The transverse-field Ising model on a 10-site fragment of the face-centred cubic lattice, at Γ = 0.5

With Pauli matrices on 10 sites, H = C − Γ Σ Xᵢ and C = Σ J ZᵢZⱼ over 18 bonds:
J = 1 on 1–3, 2–6, 3–5, 3–7, 3–9, 4–5, 4–6, 4–7, 4–8, 4–10, 5–7, 5–9, 5–10, 6–8, 6–10, 7–9, 7–10, 8–10
Bound the lowest energy E₀.

Bounds are rounded outwards (lower ones down, upper ones up), and the values g(b) are rounded down before they are summed. Errors come from the printed bounds.

C is least, −10, in 2 configurations, such as {1,5,6,7,8} down, which frustrates 3–9, 4–10, 5–7, 6–8. So −10 − 10×0.5 = −15 ≤ E₀ ≤ −10. Give each site half of its bonds' energy, of size at most ½Σ|J|. Xᵢ anticommutes with that, so E₀ ≥ −2×√(0.5² + 0.5²) − 2×√(0.5² + 1.5²) − 2×√(0.5² + 2²) − 4×√(0.5² + 2.5²) ≥ −18.898. That ignores frustration. Sharing out only 0.15C, and bounding the rest by C's minimum, E₀ ≥ −0.85×10 − 2×√(0.5² + 0.075²) − 2×√(0.5² + 0.225²) − 2×√(0.5² + 0.3²) − 4×√(0.5² + 0.375²) ≥ −14.274.

No off-diagonal element is positive, so E₀ ≥ min Hψ/ψ over configurations, for any ψ > 0 (Barta). Take ψ = r^(C/2) with r = 0.64. If flipping site i raises C by 2bᵢ, then Hψ/ψ = Σ g(bᵢ) with g(b) = −b/2 − 0.5×0.64ᵇ, which is at least −2.554 at b = 5, −2.084 at 4, −1.632 at 3, −1.205 at 2, −0.82 at 1, −0.5 at 0, −0.282 at −1, −0.221 at −2, −0.408 at −3, −0.981 at −4, −2.157 at −5. The worst configuration at each value of C:
C | configurations | down spins of the worst | Hψ/ψ
−10 | 2 | {1,5,6,7,8} | 4g(3) + 2g(2) + 4g(1) ≥ −12.218
−8 | 12 | {5,6,7,8} | 4g(3) + g(2) + 3g(1) + g(0) + g(−1) ≥ −10.975
−6 | 58 | {1,5,7,8} | 3g(3) + g(2) + 4g(1) + g(−1) + g(−2) ≥ −9.884
−4 | 168 | {1,5,6,8} | g(5) + g(2) + 5g(1) + g(0) + g(−1) + g(−3) ≥ −9.049
−2 | 254 | {2,3,4} | g(5) + g(4) + 2g(1) + g(0) + 4g(−1) + g(−3) ≥ −8.314
0 | 204 | {1,5,7} | 2g(3) + g(2) + 2g(1) + 3g(−1) + g(−3) + g(−4) ≥ −8.344
2 | 110 | {3,6} | 2g(4) + 2g(1) + 2g(−1) + 4g(−3) ≥ −8.004
4 | 80 | {3,5} | g(3) + g(2) + 2g(1) + 2g(−1) + 3g(−3) + g(−4) ≥ −7.246
6 | 62 | {1,6,8} | g(2) + 3g(1) + 2g(−1) + g(−2) + g(−3) + 2g(−5) ≥ −9.172
8 | 36 | {2,3} | g(4) + 2g(1) + g(−1) + g(−2) + 3g(−3) + 2g(−5) ≥ −9.765
10 | 22 | {3} | g(4) + g(1) + 2g(−1) + 3g(−3) + g(−4) + 2g(−5) ≥ −9.987
12 | 8 | {8} | g(3) + 2g(−1) + g(−2) + 3g(−3) + g(−4) + 2g(−5) ≥ −8.936
14 | 2 | {1,2} | 2g(1) + 2g(−2) + 2g(−3) + 4g(−5) ≥ −11.526
16 | 4 | {1} | g(1) + g(−1) + g(−2) + 2g(−3) + g(−4) + 4g(−5) ≥ −11.748
18 | 2 | {} | 2g(−1) + 2g(−3) + 2g(−4) + 4g(−5) ≥ −11.97
So Barta's bound is E₀ ≥ −12.218.

The eigenvector certifies −10.79171 ≤ E₀ ≤ −10.79170. It has mean X ≈ 0.32, and weight ≈ 0.73 on the 2 minima of C. Optimized Barta and Rayleigh bounds, with sizes counted after symmetry, and errors from that upper end relative to the 0.7917 that it gains below −10:
  log ψ ∝ C (1 parameter): −12.208 (179%) and −10.457 (42%)
  a weight per bond (6 parameters): −11.038 (31%) and −10.627 (21%)
  + ZᵢZⱼ at distance 2 (10 parameters): −10.864 (9.1%) and −10.752 (5.0%)
  + all ZᵢZⱼ (17 parameters): −10.841 (6.2%) and −10.767 (3.1%)
  + any function of each bᵢ (23 parameters, 0.1 s): −10.815 (2.9%) and −10.7832 (1.1%)
Minimizing ⟨H⟩ subject only to ⟨O†O⟩ ≥ 0 needs no enumeration. It gives −11.016 (28%; 55 moments) with O spanned by 1 and single Paulis, −10.994 (26%; 114 moments) with bond ZZ too and −10.7948 (0.39%; 615 moments, 0.5 s) with all bond strings.

The two simple lower bounds at other fields, each retuned, with wC shared out among the sites and the rest bounded by C's minimum:
Γ | w | anticommutation ≥ | r | Barta ≥ | E₀ ≤
0.25 | 0.1 | −12.15 | 0.552 | −10.88 | −10.19
1 | 0.35 | −18.55 | 0.734 | −15.60 | −13.19
3 | 1 | −35.63 | 0.869 | −32.84 | −31.17
10 | 1 | −101.88 | 0.9535 | −101.00 | −100.41